The best order of 5 unequal ions in a linear harmonic trap

5 classical particles move on the x axis: 2 of kind A (charge q = 3, trap energy 0.5x²), 1 of kind B (charge q = 4, trap energy 0.5x²) and 2 of kind C (charge q = 9, trap energy 0.5x²). A pair at distance r adds qq′/r. Find the order in the ground state, and enclose its energy E₀.

Bounds, including the cost of other orders, are rounded outwards (lower ones down, upper ones up), and the closest rival's energy down and its slack up. Percentages come from the printed bounds.

Clusters first. Write each trap energy as kx²/2. The k total 5, so Lagrange's identity bounds the trap energy below by Σ_pairs kk′r²/10, and each pair can be minimized alone.
pair | number | energy | best r | minimum
AA | 1 | (1/10)r² + 9/r | 3.557 | 3.7954
AB | 2 | (1/10)r² + 12/r | 3.915 | 4.5979
AC | 4 | (1/10)r² + 27/r | 5.13 | 7.8948
BC | 2 | (1/10)r² + 36/r | 5.646 | 9.5639
CC | 1 | (1/10)r² + 81/r | 7.399 | 16.4219
So E₀ ≥ 80.12. The sum of a triple's three such pair energies has the minimum (certified as below) AAB 14.314 (×1), AAC 20.921 (×2), BAC 23.275 (×4), CAC 33.070 (×2), CBC 37.147 (×1). Each pair lies in 3 triples, and dividing the total by 3 gives E₀ ≥ 84.18. The 5 clusters of 4, divided by 3, give 87.68.

In a fixed order each pair energy is convex in x′ − x, so it lies above its tangent at trial positions, a constant force qq′/r². The particles then decouple. With G the net force on one from the others, minimizing kx²/2 − Gx gives E ≥ E_trial − Σ (kx − G)²/(2k) for that whole order. Take CAABC at −5.12, −1.85, −0.11, 1.82, 5.26. For each later particle, a row gives the distance, the pair energy and the force on that particle.
C₁ | 3.27, 8.2569, 2.525 | 5.01, 5.3892, 1.0757 | 6.94, 5.1873, 0.7475 | 10.38, 7.8035, 0.7518
A₂ | 1.74, 5.1724, 2.9727 | 3.67, 3.2698, 0.8909 | 7.11, 3.7975, 0.5341
A₃ | 1.93, 6.2176, 3.2216 | 5.37, 5.0279, 0.9363
B₄ | 3.44, 10.4651, 3.0422
particle | G | kx | slack
C₁ | −5.1 | −5.12 | 0.00020
A₂ | −1.8727 | −1.85 | 0.00026
A₃ | −0.1095 | −0.11 | 1.3×10⁻⁷
B₄ | 1.8178 | 1.82 | 2.4×10⁻⁶
C₅ | 5.2644 | 5.26 | 9.7×10⁻⁶
The rows' pair energies sum to 26.6369 + 12.2397 + 11.2455 + 10.4651, and the trap adds 30.3145. The minimum for CAABC is therefore in [90.9012, 90.9017].

trial for CAABC | lower | upper | gap/E₀
equal spacing 2.6 from −5.2, matched to the equilibrium | 68 | 95 | 30%
equilibrium rounded to 0.1 | 90.76 | 90.92 | 0.18%
equilibrium rounded to 0.01 | 90.90122 | 90.90170 | 0.00053%
equilibrium rounded to 0.001 | 90.9016049 | 90.9016128 | 8.7×10⁻⁶%
Measured from the final upper bound, the cluster bounds leave 12%, 7.4% and 3.5%.

The closest rival, CABAC, taken at −5.2, −1.9, 0, 1.9, 5.2, has the unbalanced forces 0.105, −0.104, 0, 0.104, −0.105, so it can't go below its energy less its slack, 91.253 − 0.022 = 91.231. Certifying all 16 orders (up to reflection) at their equilibria, in interval arithmetic, took 0.02 s.
rank | order | spacings | E, at least
1 | CAABC | 3.26, 1.74, 1.93, 3.44 | 90.9016118
2 | CABAC | 3.26, 1.91, 1.91, 3.26 | 91.250
3 | BCAAC | 2.89, 2.64, 1.75, 3.27 | 98.12
4 | ACABC | 2.52, 2.65, 1.95, 3.43 | 99.69
5 | BAACC | 2.15, 1.69, 2.56, 4.16 | 99.91
6 | ACBAC | 2.51, 2.84, 1.91, 3.26 | 100.21
7 | BACAC | 2.15, 2.44, 2.55, 3.30 | 100.98
8 | ABACC | 1.98, 1.89, 2.57, 4.15 | 101.68
9 | AABCC | 1.83, 1.80, 2.77, 4.14 | 102.56
10 | ABCAC | 1.95, 2.66, 2.54, 3.29 | 102.93
11 | AACBC | 1.83, 2.39, 2.78, 3.44 | 103.20
12 | ACACB | 2.49, 2.68, 2.68, 2.85 | 107.41
13 | ACBCA | 2.47, 2.86, 2.86, 2.47 | 109.72
14 | ACCAB | 2.44, 3.59, 2.39, 2.13 | 111.12
15 | AACCB | 1.81, 2.35, 3.60, 2.81 | 111.61
16 | ABCCA | 1.93, 2.62, 3.59, 2.44 | 113.15
The first equilibrium's energy is at most 90.9016119. So 90.9016118 ≤ E₀ ≤ 90.9016119, and the ground state is CAABC. Any inequivalent order costs at least 0.34 more, about 0.37% of E₀.